A trapped particle with a non-parabolic dispersion

(a) A particle in four dimensions has the energy K + 9r², with ħ = 1 and K = 81p⁶, where p is the size of its momentum. Enclose its lowest level, written 9E₀.
(b) Enclose its lowest level with angular momentum ℓ = 2, written 9E₀. The rest is as in (a).
(c) Enclose its lowest level with angular momentum ℓ = 3, written 9E₀. The rest is as in (a).

Bounds are rounded outwards (lower ones down, upper ones up). Gaps and percentages come from the rounded numbers as printed.

(a) In momentum space the trap acts as the kinetic energy and K as the potential. Renaming p as r and dividing by 9 gives H = −∇² + V. Here V = 9r⁶. The ground state has no node, so work among radial states. Here ∇²ψ = ψ″ + 3ψ′/r, with weight r³.

For real W(r), integrating ‖ψ′ + Wψ‖² by parts gives H = A†A + U, with A = d/dr + W and U = V + div W − W², where div W = W′ + 3W/r (it is enough to treat ψ that vanish near r = 0). As A†A ≥ 0, E₀ ≥ inf U, and a number lies under U if the difference can be written with no negative term.

With W = ar, U = 9r⁶ − a²r² + 4a, and inf U is largest near a = 3.22. For W = 3r,
  div W = 12 and W² = 9r²
  U = 9r⁶ − 9r² + 12
  U − 17/2 = 9r⁶ − 9r² + 7/2 = 9r²(r² − 3/5)² + (54/5)(r² − 17/30)² + 4/125 ≥ 0
so E₀ ≥ 17/2 = 8.5.

With W = br³ + ar, U = (9 − b²)r⁶ − 2abr⁴ + (6b − a²)r² + 4a, and inf U is largest near a = 2.63 and b = 1.73. For W = 7r³/4 + 21r/8,
  div W = 21r²/2 + 21/2 and W² = 49r⁶/16 + 147r⁴/16 + 441r²/64
  U = 95r⁶/16 − 147r⁴/16 + 231r²/64 + 21/2
  U − 21/2 = 95r⁶/16 − 147r⁴/16 + 231r²/64 = (95/16)r²(r² − 147/190)² + 21r²/380 ≥ 0
so E₀ ≥ 21/2 = 10.5.

Upper bound. The mean energy of any trial state is at least E₀. The state ψ = e^(−ar²/2) has ⟨rⁿ⁺²⟩/⟨rⁿ⟩ = (n + 4)/(2a), and kinetic energy 2a. So ⟨H⟩ = 2a + 216/a³, which has a minimum near a = 4.24, and a = 4 gives E₀ ≤ 8 + 27/8 = 91/8 < 11.38.

A more flexible state does better. Take ψ = (1 + 3r²)φ with φ = e^(−3r²), so that ψ′/φ = −18r³. Averaging over the normalized φ², ⟨rⁿ⁺²⟩/⟨rⁿ⟩ = (n + 4)/12, so ⟨r²⟩ = 1/3, ⟨r⁴⟩ = 1/6, ⟨r⁶⟩ = 1/9, ⟨r⁸⟩ = 5/54 and ⟨r¹⁰⟩ = 5/54. Then
  norm = ⟨9r⁴ + 6r² + 1⟩ = 3/2 + 2 + 1 = 9/2
  kinetic = ⟨324r⁶⟩ = 36
  potential = ⟨81r¹⁰ + 54r⁸ + 9r⁶⟩ = 15/2 + 5 + 1 = 27/2
and E₀ ≤ (36 + 27/2)/(9/2) = 11.

So 10.50 ≤ E₀ ≤ 11.00, a gap of 4.6% of the zero-point energy. Numerically (uncertified) E₀ ≈ 10.909. On the same scale the lower bounds 8.50 and 10.50 miss it by 22% and 3.7%, and the upper bounds 11.38 and 11.00 by 4.3% and 0.83%.

(b) Here V = 9r⁶. Writing ψ = r²Yf(r), with Y a spherical harmonic, makes f a radial function in 8 dimensions, with ∇²f = f″ + 7f′/r and weight r⁷.

For real W(r), integrating ‖f′ + Wf‖² by parts gives H = A†A + U, with A = d/dr + W and U = V + div W − W², where div W = W′ + 7W/r (it is enough to treat f that vanish near r = 0).

With W = ar, U = 9r⁶ − a²r² + 8a, and inf U is largest near a = 4.56. For W = 5r,
  div W = 40 and W² = 25r²
  U = 9r⁶ − 25r² + 40
  U − 191/8 = 9r⁶ − 25r² + 129/8 = (r² − 1)²(9r² + 10) + 8(r² − 7/8)² ≥ 0
so E₀ ≥ 191/8 > 23.87.

Upper bound. The state f = e^(−ar²/2) has ⟨rⁿ⁺²⟩/⟨rⁿ⟩ = (n + 8)/(2a), and kinetic energy 4a. So ⟨H⟩ = 4a + 1080/a³, which has a minimum near a = 5.33, and a = 5 gives E₀ ≤ 20 + 216/25 = 716/25 = 28.64.

A more flexible state does better. Take f = (1 + 14r²/3)φ with φ = e^(−7r²/2), so that f′/φ = 7r/3 − 98r³/3. Averaging over the normalized φ², ⟨rⁿ⁺²⟩/⟨rⁿ⟩ = (n + 8)/14, so ⟨r²⟩ = 4/7, ⟨r⁴⟩ = 20/49, ⟨r⁶⟩ = 120/343, ⟨r⁸⟩ = 120/343 and ⟨r¹⁰⟩ = 960/2401. Then
  norm = ⟨196r⁴/9 + 28r²/3 + 1⟩ = 80/9 + 16/3 + 1 = 137/9
  kinetic = ⟨9604r⁶/9 − 1372r⁴/9 + 49r²/9⟩ = 1120/3 − 560/9 + 28/9 = 2828/9
  potential = ⟨196r¹⁰ + 84r⁸ + 9r⁶⟩ = 3840/49 + 1440/49 + 1080/343 = 38040/343
and E₀ ≤ (2828/9 + 38040/343)/(137/9) < 27.93.

So 23.87 ≤ E₀ ≤ 27.93, a gap of 15% of the height above the bottom of the well. Numerically (uncertified) E₀ ≈ 27.801. On the same scale the lower bound misses it by 14%, and the upper bounds 28.64 and 27.93 by 3.0% and 0.46%.

(c) Here V = 9r⁶. Writing ψ = r³Yf(r), with Y a spherical harmonic, makes f a radial function in 10 dimensions, with ∇²f = f″ + 9f′/r and weight r⁹.

For real W(r), integrating ‖f′ + Wf‖² by parts gives H = A†A + U, with A = d/dr + W and U = V + div W − W², where div W = W′ + 9W/r (it is enough to treat f that vanish near r = 0).

With W = ar, U = 9r⁶ − a²r² + 10a, and inf U is largest near a = 5.10. For W = 5r,
  div W = 50 and W² = 25r²
  U = 9r⁶ − 25r² + 50
  U − 271/8 = 9r⁶ − 25r² + 129/8 = (r² − 1)²(9r² + 10) + 8(r² − 7/8)² ≥ 0
so E₀ ≥ 271/8 > 33.8.

Upper bound. Take f = φ = r² e^(−4r²), so that f′/φ = 2/r − 8r. Averaging over the normalized φ², ⟨rⁿ⁺²⟩/⟨rⁿ⟩ = (n + 14)/16, so ⟨1/r²⟩ = 4/3, ⟨r²⟩ = 7/8 and ⟨r⁶⟩ = 63/64. Then
  kinetic = ⟨64r² − 32 + 4/r²⟩ = 56 − 32 + 16/3 = 88/3
  potential = ⟨9r⁶⟩ = 567/64
and E₀ ≤ 88/3 + 567/64 = 7333/192 < 38.2.

So 33.8 ≤ E₀ ≤ 38.2, a gap of 12% of the height above the bottom of the well. Numerically (uncertified) E₀ ≈ 37.94. On the same scale the lower bound misses it by 11%, and the upper by 0.69%.